A two-dimensional exciton moving across a magnetic field

An electron and a hole with mass ratio m_h/m_e = 1 have pseudomomentum K = 2.5 across a field B = 10, which puts their guiding centres K/B = 0.25 apart. In units with reduced mass and Coulomb coupling 1, their relative motion has H = ½p² + 12.5(x − 0.25)² + 12.5y² − 1/r. Enclose E, the lowest level with even parity under y → −y, in the 2D continuum.

Bounds, including intermediate ones, are rounded outwards (lower ones down, upper ones up), and each ε up to which W ≥ 0 is proved is rounded down. Gaps and percentages come from the printed numbers.

Expanded, H = H₀ − 1/r with H₀ = ½p² + 12.5r² − 6.25x + 0.78125. Its normal modes have Ω = 5 along x; Ω = 5 along y. So its spectrum in the sector starts at E₀ = 5.

Dropping the harmonic terms leaves the Coulomb level n = 1/2, so E ≥ −2. Giving 0.335p² to the attraction puts its level n = 1/2 at −2/0.67. Then H₀ − 0.335p² starts at 5·√0.33 ≥ 2.872. Together, E ≥ −0.114. From above, the trial function e^(−λr) with n, abs(m) = 1/2, 0 has ⟨H⟩ = 0.5λ² − 2λ + 0.78125 + 18.75/λ², and λ = 3.2 gives E ≤ 1.333.

To prove E ≥ ε, show that H − ε has no negative eigenvalue. For a share t of the kinetic energy, write H − ε = [t(p² + λ²)/2 − 1/r] + W. The bracket is diagonal in the Sturmians, which are Coulomb functions with the common exponent λ and ⟨1/r⟩ = 1. Its entries are tλn − 1, with n = radial nodes + |m| + ½, so only the first few are negative. If W ≥ 0, then W ≥ WP(PWP)⁻¹PW for any projector P (Aronszajn), and with P on a few Sturmians that leaves a finite matrix. For one function φ, with w = ⟨s, Wφ⟩ on each Sturmian s, the determinant changes sign, so that one negative eigenvalue is lifted, if ⟨φ, Wφ⟩ + Σw²/(tλn − 1) < 0. Sturmians left out of a table have w = 0.

Take t = 0.408, λ = 4 and ε = 0.573. Then H₀ − 0.204p² starts at 5·√0.592 ≥ 3.8470. That is at least ε + tλ²/2 = 3.837, so W ≥ 0. For the single Sturmian φ with n, abs(m) = 1/2, 0,
  Wφ = [1.184/r − 7.79175 + 12.5r² − 6.25x]φ.
The table has each operator's element between s and φ at λ = 1. By scaling, w is their sum with the weights −7.79175/4 ≈ −1.9479, 12.5/4³ ≈ 0.19531 and −6.25/4² ≈ −0.39063, plus 1.184 for s = φ.
s (n, abs(m)) | overlap | r² | x | w | tλn − 1 | w²/(tλn − 1)
1/2, 0 | 1/2 | 3/4 | 0 | 0.3565 | −0.184 | −0.6907
3/2, 0 | −1/2 | −9/4 | 0 | 0.5345 | 1.448 | 0.1973
3/2, 1 | 0 | 0 | 3/4 | −0.2930 | 1.448 | 0.05929
5/2, 0 | 0 | 9/4 | 0 | 0.4394 | 3.08 | 0.06269
5/2, 1 | 0 | 0 | −√3/4 | 0.1691 | 3.08 | 0.009284
7/2, 0 | 0 | −3/4 | 0 | −0.1465 | 4.712 | 0.004555
The last column and ⟨φ, Wφ⟩ = 0.3565 add up to −0.0011 < 0. That lifts the bracket's only negative entry, so E ≥ 0.573.

Now P takes all Sturmians with n ≤ N. The upper bound is Rayleigh–Ritz's in the same shells, with its own λ, and both are checked in interval arithmetic.
N | functions | λ | t | lower | upper | gap/binding | seconds, given λ
1/2 | 1 | 4 | 0.408 | 0.575 | 1.37 | 0.18 | 0.01
3/2 | 3 | 5.5 | 0.246 | 0.620 | 0.80 | 0.041 | 0.02
5/2 | 6 | 7 | 0.1609 | 0.6361 | 0.681 | 0.010 | 0.02
9/2 | 15 | 7 | 0.1606 | 0.64542 | 0.6475 | 4.8e-4 | 0.02
13/2 | 28 | 7 | 0.1606 | 0.645886 | 0.646009 | 2.8e-5 | 0.03
19/2 | 55 | 6 | 0.2108 | 0.6459327 | 0.64594238 | 2.2e-6 | 0.04
27/2 | 105 | 10 | 0.082 | 0.6459418933 | 0.6459418999 | 1.5e-9 | 0.03
The binding energy obeys 4.3540581001 ≤ E₀ − E ≤ 4.3540581067, and relative gaps use its lower end. The earlier lower bounds fall short of the best upper one by 61% (free atom), 17% (shared kinetic energy) and 1.7% (one-function projection).

Perturbation theory from −2 adds 5.46875 at first order, and −24.26 (|m| = 0) and −3.204 (|m| = 1) at second order. Its total, −24.0, is below the best lower bound by 566% of the binding energy.

Keeping only the lowest angular momenta, at N = 13/2 and the same λ, with t searched afresh:
max abs(m) | its weight in ψ at N = 27/2 (uncertified) | lower | upper
0 | 0.9581 | 0.608 | 0.97
1 | 0.0410 | 0.6456 | 0.657
2 | 7.9e-4 | 0.645875 | 0.64624
3 | 1.3e-5 | 0.645883 | 0.646013
4 | 1.7e-7 | 0.645886 | 0.646010

At N = 13/2 and λ = 7, a small t leaves more Sturmians with tλn < 1, and a large t makes W ≥ 0 fail sooner:
t | 1/(tλ) | W ≥ 0 is proved up to ε = | lower
0.02 | 7.14 | 4.459 | 0.52
0.04 | 3.57 | 3.918 | 0.6415
0.09 | 1.59 | 2.564 | 0.6447
0.1606 | 0.890 | 0.646 | 0.645886
0.32 | 0.446 | −3.717 | −3.72

The best Ritz function's moments (uncertified), with the first trial's in brackets, are ⟨1/r⟩ ≈ 5.50 (6.40), ⟨x²⟩ ≈ 0.0800 (0.0732), ⟨y²⟩ ≈ 0.0644 (0.0732) and ⟨x⟩ ≈ 0.106 (0).

Other levels, bounded the same way:
sector | level | lower | upper | level − E ≥ | ≤
odd in y | 1 | 8.0876 | 8.0877 | 7.4416 | 7.4418

The sector's lowest level of H + gx is concave in g, and its slope is the mean ⟨x⟩. So the chords between lower bounds at ±g and E ≤ 0.6459418999 enclose that mean.
g | lower at g | lower at −g | mean ≥ | ≤
2 | 0.8210183408 | 0.3919374371 | 0.087 | 0.128
0.2 | 0.6668221578 | 0.6242764366 | 0.1044 | 0.1084
0.02 | 0.6480650736 | 0.6438108614 | 0.10615 | 0.10656
The exciton's velocity is dE/dK = 2.5·(0.25 − ⟨x⟩), so 0.3586 ≤ dE/dK ≤ 0.3597, against 0.625 without the field.